Three different atoms in a one-dimensional trap

Atoms A, B and C of masses 3, 4 and 4 move on a continuous line, each in a harmonic trap with ħ = ω = 1. Pairs repel by gδ(x − x′), with g(AB) = 2, g(AC) = 5 and g(BC) = 2. E is the lowest level of even parity of the internal motion, without the centre of mass's ½.

Bounds are rounded outwards (lower ones down, upper ones up). Gaps come from the printed numbers.

In mass-scaled coordinates this is a plane oscillator, where a pair of reduced mass μ makes a δ line of strength γ = g√μ: 2√(12/7) = 2.6186 for AB, 5√(12/7) = 6.5465 for AC and 2√2 = 2.8284 for BC. Each ordering fills a wedge of angle φ, with cos²φ = (12/7) × (12/7)/3² = 16/49 (55.150°) for BAC, cos²φ = (12/7) × 2/4² = 3/14 (62.425°) for ABC and cos²φ = (12/7) × 2/4² = 3/14 (62.425°) for ACB. Free levels are 1, 3, 3, 3, 5, 5, 5, 5, …, and hard cores on all three pairs give 1 + 180°/62.425° in ABC, so 1 ≤ E ≤ 3.884.

In the free state with (0, 0) quanta along and across AB, √π V = 2.6186 + 6.5465 + 2.8284 ≈ 11.994, so first order estimates 1 + 11.994/√π = 7.767, beyond even the hard-core value.

Weinstein weakens each line by letting it act on only n Hermite modes. With G their free resolvent, each negative eigenvalue of 1/γ + G(ε) is a level lifted above ε. Take ε = 2.35 and the mode exp(−x²/2), which leaves 1.85 for the motion across. On one line G = Γ(−0.675)/2Γ(−0.175) = 0.31354. Between lines √π G = Σⱼ C(2j, j) 4⁻ʲ cos²ʲφ/(2j + 1 − ε):
AB and AC: −1/1.35 + (8/49)/0.65 + (96/2401)/2.65 + 0.0109/4.65 + 0.00311/6.65 + …, so the whole series gives G = −0.26603
AB and BC: −1/1.35 + (3/28)/0.65 + (27/1568)/2.65 + 0.00307/4.65 + 0.000577/6.65 + …, so G = −0.32082
AC and BC: −1/1.35 + (3/28)/0.65 + (27/1568)/2.65 + 0.00307/4.65 + 0.000577/6.65 + …, so G = −0.32082.
On AB, AC and BC, 1/γ + G = [[0.38188 + 0.31354, −0.26603, −0.32082], [−0.26603, 0.15275 + 0.31354, −0.32082], [−0.32082, −0.32082, 0.35355 + 0.31354]], with eigenvalues −0.0063, 0.829 and 1.01. Of one free level under 2.35, none can stay, so E ≥ 2.35. At 2.4, [[0.749, −0.239, −0.298], [−0.239, 0.520, −0.298], [−0.298, −0.298, 0.721]] lifts zero of one, too few.

Rayleigh–Ritz with polynomials in each wedge's polar coordinates gives upper bounds. Gaps are relative to the shift from 1, about 2.05.
n | trial functions | lower | upper | gap | time
1 | 7 | 2.35 | 3.31 | 47% | 60 ms
2 | 19 | 3.009 | 3.058 | 2.4% | 70 ms
4 | 61 | 3.0491 | 3.0545 | 0.26% | 90 ms
8 | 127 | 3.0533 | 3.0545 | 0.059% | 0.16 s
16 | 271 | 3.05414 | 3.05446 | 0.016% | 0.30 s
32 | 433 | 3.054361 | 3.054454 | 0.0045% | 0.69 s
So 3.054361 ≤ E ≤ 3.054454. Eight modes give 2.306 without AB (whose trial ⟨V⟩ is 0.241), 2.186 without AC (whose trial ⟨V⟩ is 0.102) and 2.231 without BC (whose trial ⟨V⟩ is 0.295).

The same methods enclose the other low levels of this symmetry.
level | free | bounds (lower at n = 8) | all cores hard
second | 3 | [3.669236, 3.669238] | 1 + 180°/62.425° ≈ 3.883 in ACB
third | 3 | [3.917377, 3.917392] | 1 + 180°/55.150° ≈ 4.264 in BAC
fourth | 3 | [4.9219, 4.9263] | 3 + 180°/62.425° ≈ 5.883 in ABC
fifth | 5 | [5.622869, 5.622873] | 3 + 180°/62.425° ≈ 5.883 in ACB
sixth | 5 | [5.826408, 5.826445] | 3 + 180°/55.150° ≈ 6.264 in BAC

Scaling all couplings:
g(AB), g(AC), g(BC) | lower at n = 16 | upper
0.2, 0.5, 0.2 | 1.551965 | 1.552023
1, 2.5, 1 | 2.56900 | 2.56943
4, 10, 4 | 3.42603 | 3.42616
20, 50, 20 | 3.7916429 | 3.7916505